A band-filling lower bound for the Kondo lattice model on the square lattice at n = 1

Spin-½ electrons move on an infinite two-dimensional lattice. Each site i also has a localized spin ½, labelled i′. The bond vectors, in the lattice basis, are (1,0), (0,1). Each site has four bonds.

  H = −Σ_bonds t T_ij + Σ_sites J_K S_i·S_i′,

with T_ij = Σ_σ (c†_iσ c_jσ + h.c.), n_i = n_i↑ + n_i↓ and S_i the spin at i. Here t = 1 and J_K = 1. There is n = 1 electron per site, and e is the ground-state energy per site. How well does Pauli's principle for composite fermions bound e?

Bounds are rounded outwards (lower ones down, upper ones up). Gaps and percentages come from the printed numbers.

All sites are equivalent, so a ground state averaged over lattice symmetries and spin rotations has ⟨n_iσ⟩ = 1/2. Let F_i = (S_i′·σ)c_i, with σ the Pauli matrices, and y = S_i·S_i′. Summed over spin, c†F = 2y and F†F = (3/4)n_i − 2y. The mean anticommutators are 1 for c and 3/4 − 2⟨y⟩ for F, with no cross term, and ⟨y⟩ ≥ −3/4 makes the latter at most 9/4. For any μ and λ, H − (μ − 3λ/4)N is a quadratic form in (c, F), and each level ε of the hopping matrix gives it the block [[ε − μ, 0.25 + λ/2], [0.25 + λ/2, λ]]. Since 0 ≤ A†A ≤ {A, A†} for any sum A of these operators, the matching block of occupations lies between 0 and diag(1, 9/4). Its least energy f is the sum of the negative eigenvalues of that diagonal matrix times the form's block. They solve E² − τE + D = 0, with τ the product's trace and D its determinant. With both spins,
  e ≥ μ − 0.75λ + 2 avg f(ε),
where avg is the mean over the levels.

The band is ε = −2 cos k₁ − 2 cos k₂. Let w sum the products of t over the walks of j steps from the origin to each site. By j:
    1: 1 on (−1,0), (0,−1), (0,1), (1,0). Σw² = 4.
    2: 4 on (0,0); 2 on (−1,−1), (−1,1), (1,−1), (1,1); 1 on (−2,0), (0,−2), (0,2), (2,0). Σw² = 36.
    3: 9 on (−1,0), (0,−1), (0,1), (1,0); 3 on (−2,−1), (−2,1), (−1,−2), (−1,2), (1,−2), (1,2), (2,−1), (2,1); 1 on (−3,0), (0,−3), (0,3), (3,0). Σw² = 400.
    4: 36 on (0,0); 24 on 4 sites; 16 on 4 sites; 6 on 4 sites; 4 on 8 sites; 1 on 4 sites. Σw² = 4900.
    5: 100 on 4 sites; 50 on 8 sites; 25 on 4 sites; 10 on 8 sites; 5 on 8 sites; 1 on 4 sites. Σw² = 63504.
    6: 400 on (0,0); 300 on 4 sites; 225 on 4 sites; 120 on 4 sites; 90 on 8 sites; 36 on 4 sites; 20 on 4 sites; 15 on 8 sites; 6 on 8 sites; 1 on 4 sites. Σw² = 853776.
The moment M_j = avg ε^j is (−1)^j w at the start, and M_2j = Σw². So M_2 = 4, M_4 = 36, M_6 = 400 and M_8 = 4900, and odd ones vanish.

A site's |t| add up to 4, so x = ε/4 lies in [−1, 1], and any polynomial p(x) ≤ f there gives a bound. It suffices that p ≤ 0, p ≤ τ and p² − τp + D ≥ 0, which exact root isolation confirms. The mean of x^j is M_j/4^j, shown rounded where it is long.
  μ = −0.1, λ = 0: τ = ε + 0.1, D = −0.140625, p = −1.871x² + 1.906x − 0.552, and −0.1 + 2(−0.552 − 1.871 × 0.25) gives e ≥ −2.1395.
  μ = −0.1, λ = 0: τ = ε + 0.1, D = −0.140625, p = 1.126x⁴ + 0.08x³ − 2.675x² + 1.871x − 0.437, and −0.1 + 2(−0.437 − 2.675 × 0.25 + 1.126 × 0.14063) gives e ≥ −1.9949.
  μ = −0.1, λ = 0.1: τ = ε + 0.325, D = 0.225ε − 0.18, p = −2.023x⁶ + 0.338x⁵ + 3.891x⁴ − 0.413x³ − 3.625x² + 2.096x − 0.33, and −0.175 + 2(−0.33 − 3.625 × 0.25 + 3.891 × 0.14063 − 2.023 × 25/256) gives e ≥ −1.9483.
For the last, with each entry rounded from its exact value:
ε | τ | D | roots | f | p
−4 | −3.675 | −1.080 | −3.949, 0.274 | −3.949 | −4.108
−3 | −2.675 | −0.855 | −2.964, 0.289 | −2.964 | −2.976
−2 | −1.675 | −0.630 | −1.991, 0.316 | −1.991 | −2.032
−1 | −0.675 | −0.405 | −1.058, 0.383 | −1.058 | −1.060
0 | 0.325 | −0.180 | −0.292, 0.617 | −0.292 | −0.330
1 | 1.325 | 0.045 | 0.035, 1.290 | 0 | −0.024
2 | 2.325 | 0.270 | 0.123, 2.202 | 0 | −0.018
3 | 3.325 | 0.495 | 0.156, 3.169 | 0 | −0.020
4 | 4.325 | 0.720 | 0.173, 4.152 | 0 | −0.066

Upper bounds come from trial states. Uncorrelated sites, filled at random so as to minimize just the on-site terms, have energy −0.75. A Fermi sea among frozen local spins (hardly any net spin) gives e ≤ −1.6667. Separate strips holding 4/5 of the bonds, in matrix-product states of bond dimension 50, give e ≤ −1.5369. A gap is the distance from a lower bound to −1.6667, relative to the energy −0.75 + 1.6667 = 0.9167 gained over the uncorrelated sites.

Higher degrees use longer walks:
highest degree allowed | μ | λ | lower bound | gap | seconds
2 | −0.1 | 0 | −2.1395 | 52% | 0.2
4 | −0.1 | 0 | −1.9949 | 36% | 0.2
6 | −0.1 | 0.1 | −1.9483 | 31% | 0.2
8 | −0.08 | 0.05 | −1.8881 | 24% | 0.2
12 | −0.05 | 0.03 | −1.8720 | 22% | 0.3
16 | −0.06 | 0.03 | −1.8687 | 22% | 0.5
24 | −0.06 | 0.03 | −1.8670 | 22% | 0.8

Bounding the two parts of H separately gives −1.6374 for the free band (at degree 24) and −0.75 for the on-site term, or −2.3874 together, a gap of 79%. The table's last row closes 72% of that. With λ = 0, which leaves out the identity for F†F, degree 24 gives −1.8827 in place of −1.8670.

Anderson's bound instead spreads one cell of H over equivalent terms of an operator h on the sites 00 01 10 11, numbered from 1, and takes its lowest level over all particle numbers. Sites are named by position, so 10 is the site at (1,0). The best weights round to
  h = −2(T_12 + T_13 + T_24 + T_34)/4 + (S_1·S_1′ + S_2·S_2′ + S_3·S_3′ + S_4·S_4′)/4.
With 0, 1, 2, … electrons the lowest levels are about 0.00, −1.11, −2.03, −2.17, −2.284, −2.17, −2.03, −1.11, 0.00. The proved minimum gives e ≥ −2.2842.
Below, J_K varies, and new upper bounds are from mean-field states or uncorrelated sites.
J_K | separate parts | degree 24 | cluster | upper bound
0.25 | −1.8249 | −1.6578 | −2.0645 | −1.6255
0.5 | −2.0124 | −1.7060 | −2.1330 | −1.6355
1 | −2.3874 | −1.8670 | −2.2842 | −1.6667
2 | −3.1374 | −2.3227 | −2.6531 | −1.7600
4 | −4.6374 | −3.5017 | −3.6770 | −3.0000
The cluster never beats the degree-24 bound here.

Result: −1.8670 ≤ e ≤ −1.6667, a gap of 22%. The lower bound comes from band filling at degree 24, by a separate certificate that is not shown.